One electron in F₂H₂¹⁹⁺, with neighbouring nuclei 0.5 bohr apart

Nuclei of charges 9, 9, 1 and 1 are fixed in order round a rectangle whose first side is 0.5 bohr and whose second is 4/3 as long. In atomic units and in the continuum, an electron has h = −∇²/2 − Σ Zₖ/rₖ. Bound its lowest level E.

Final and intermediate bounds are rounded outwards (lower ones down, upper ones up), with their coefficients rounded in the safe direction and distances between nuclei down. Gaps come from the printed bounds.

1. The united atom. With kinetic shares 9/20, 9/20, 1/20, 1/20, h is an average of atoms of charge 20, so E ≥ −20²/2 = −200.

2. One function on each nucleus. With K = (κ² − ∇²)/2, each 1/rₖ is K/κ on e^(−κrₖ) and at most K/(2κ) on its K-orthogonal complement (Coulomb Sturmians). In K's inner product their normalized overlap is S = (1 + κd)e^(−κd) at distance d. So h's nth level is at least −κ²/2 if Σ Zₖ + λₙ ≤ 2κ, where λₙ is the nth largest eigenvalue of SₖₗZₗ.
At κ = 14.6, S is at most 0.0057 (d = 0.5), 0.0007 (d = 0.5·4/3) and 0.0001 (d = 0.5·5/3), and λ₁ is at most the largest row sum with the weights 1, 1, 0.01, 0.01:
nuclei 1 and 2: 9 + 9·0.0057 + 0.01·0.0007 + 0.01·0.0001 ≤ 9.052
nuclei 3 and 4: 1 + (0.01·0.0057 + 9·0.0007 + 9·0.0001)/0.01 ≤ 1.726
As 20 + 9.052 ≤ 2·14.6, E ≥ −14.6²/2 = −106.58.

3. A ball around each nucleus. For any vector field F, −∇² ≥ div F − F². Take F outward, of size Z(1 − x²) with x = r/a, in disjoint balls of radius a, and zero outside. In a ball that leaves the potential −W, with W ≤ Z²(1 − x²)²/2 + 2Zx/a + Σ Zₖ/(dₖ − ax), summed over the other nuclei at distances dₖ. That sum is convex, so it lies below its chord. The resulting quartic is convex for x ≥ 0.6, and below that x² − x⁴/2 ≥ 0.82x². Outside the balls the attraction is harmonic, so it peaks on a surface, where it's below W. Hence E ≥ −max W.
Nuclei 1 and 2, a = 0.25: the chord runs from 9/0.5 + 1/0.6666 + 1/0.8333 ≤ 20.71 to 9/0.25 + 1/0.4166 + 1/0.5833 ≤ 40.12, so
W ≤ 61.21 + 91.41x − 81x² + 81x⁴/2 ≤ max(61.21 + 0.6·91.41 − 0.36·66.42, 112.12) = 112.12.
Nuclei 3 and 4, a = 0.25: the chord runs from 1/0.5 + 9/0.6666 + 9/0.8333 ≤ 26.31 to 1/0.25 + 9/0.4166 + 9/0.5833 ≤ 41.04, so
W ≤ 26.81 + 22.73x − x² + x⁴/2 ≤ max(26.81 + 0.6·22.73 − 0.36·0.82, 49.04) = 49.04.
So E ≥ −112.12.

4. A trial state. Put e^(−s) at nucleus 1, with s = 9r. Its kinetic energy is (1/2)·9², and its potential is 9·v(s), with v = 1/s − (1/s + 1)e^(−2s).
Charge 9 at the centre: v = 1.
Charge 9 at distance 0.5: s = 4.5 and v ≥ 0.22207.
Charge 1 at distance 0.5·4/3: s = 6 and v ≥ 0.16665.
Charge 1 at distance 0.5·5/3: s = 7.5 and v ≥ 0.13333.
So E ≤ (1/2)·9² − 9·(9 + 9·0.22207 + 0.16665 + 0.13333) ≤ −61.18.

Result: −106.58 ≤ E ≤ −61.18. Relative to the trial state's total binding, 61.18, the gaps are 227% (united atom), 74.2% (Sturmians) and 83.3% (balls). A Gaussian basis gives −63.98 (uncertified), 42.6 above the lower bound and 2.8 below the upper. The nuclei repel by 82/0.5 + 18/(0.5·4/3) + 18/(0.5·5/3) = 212.6, so the total is at least 106.02, above the −81/2 of separated nuclei.

Second case. Nuclei of charges 9, 9, 1 and 1 are fixed in order round a rectangle whose first side is 1.2 bohr and whose second is 4/3 as long.

1. The united atom. As in the last case.

2. A ball around each nucleus.
Nuclei 1 and 2, a = 0.6: the chord runs from 9/1.2 + 1/1.6 + 1/2 = 8.625 to 9/0.6 + 1 + 1/1.4 ≤ 16.72, so
W ≤ 49.125 + 38.10x − 81x² + 81x⁴/2 ≤ max(49.125 + 38.10²/(4·66.42), 46.725) ≤ 54.59.
Nuclei 3 and 4, a = 0.6: the chord runs from 1/1.2 + 9/1.6 + 9/2 ≤ 10.96 to 1/0.6 + 9 + 9/1.4 ≤ 17.10, so
W ≤ 11.46 + 9.474x − x² + x⁴/2 ≤ max(11.46 + 0.6·9.474 − 0.36·0.82, 20.434) ≤ 20.44.
So E ≥ −54.59.

3. A trial state. Put e^(−s) at nucleus 1, with s = 9r. Its kinetic energy is (1/2)·9², and its potential is 9·v(s), with v = 1/s − (1/s + 1)e^(−2s).
Charge 9 at the centre: v = 1.
Charge 9 at distance 1.2: s = 10.8 and v ≥ 0.092592.
Charge 1 at distance 1.6: s = 14.4 and v ≥ 0.069444.
Charge 1 at distance 2: s = 18 and v ≥ 0.055555.
So E ≤ (1/2)·9² − 9·(9 + 9·0.092592 + 0.069444 + 0.055555) ≤ −49.12.

Result: −54.59 ≤ E ≤ −49.12. Relative to the trial state's total binding, 49.12, the gaps are 307% (united atom) and 11.1% (balls). The nuclei repel by 82/1.2 + 18/1.6 + 18/2 ≥ 88.58, so the total is at least 33.99, above the −81/2 of separated nuclei.

Third case. Nuclei of charges 9, 9, 1 and 1 are fixed in order round a rectangle whose first side is 1.65 bohr and whose second is 4/3 as long.

1. The united atom. As in the last case.

2. A ball around each nucleus.
Nuclei 1 and 2, a = 0.825: the chord runs from 9/1.65 + 1/2.2 + 1/2.75 ≤ 6.273 to 9/0.825 + 1/1.375 + 1/1.925 ≤ 12.16, so
W ≤ 46.773 + 27.71x − 81x² + 81x⁴/2 ≤ max(46.773 + 27.71²/(4·66.42), 33.983) ≤ 49.67.
Nuclei 3 and 4, a = 0.825: the chord runs from 1/1.65 + 9/2.2 + 9/2.75 ≤ 7.970 to 1/0.825 + 9/1.375 + 9/1.925 ≤ 12.44, so
W ≤ 8.47 + 6.895x − x² + x⁴/2 ≤ max(8.47 + 0.6·6.895 − 0.36·0.82, 14.865) ≤ 14.87.
So E ≥ −49.67.

3. A trial state. Put e^(−s) at nucleus 1, with s = 9r. Its kinetic energy is (1/2)·9², and its potential is 9·v(s), with v = 1/s − (1/s + 1)e^(−2s).
Charge 9 at the centre: v = 1.
Charge 9 at distance 1.65: s = 14.85 and v ≥ 0.067340.
Charge 1 at distance 2.2: s = 19.8 and v ≥ 0.050505.
Charge 1 at distance 2.75: s = 24.75 and v ≥ 0.040404.
So E ≤ (1/2)·9² − 9·(9 + 9·0.067340 + 0.050505 + 0.040404) ≤ −46.77.

Result: −49.67 ≤ E ≤ −46.77. Relative to the trial state's total binding, 46.77, the gaps are 328% (united atom) and 6.2% (balls). The nuclei repel by 82/1.65 + 18/2.2 + 18/2.75 ≥ 64.42, so the total is at least 14.75, above the −81/2 of separated nuclei.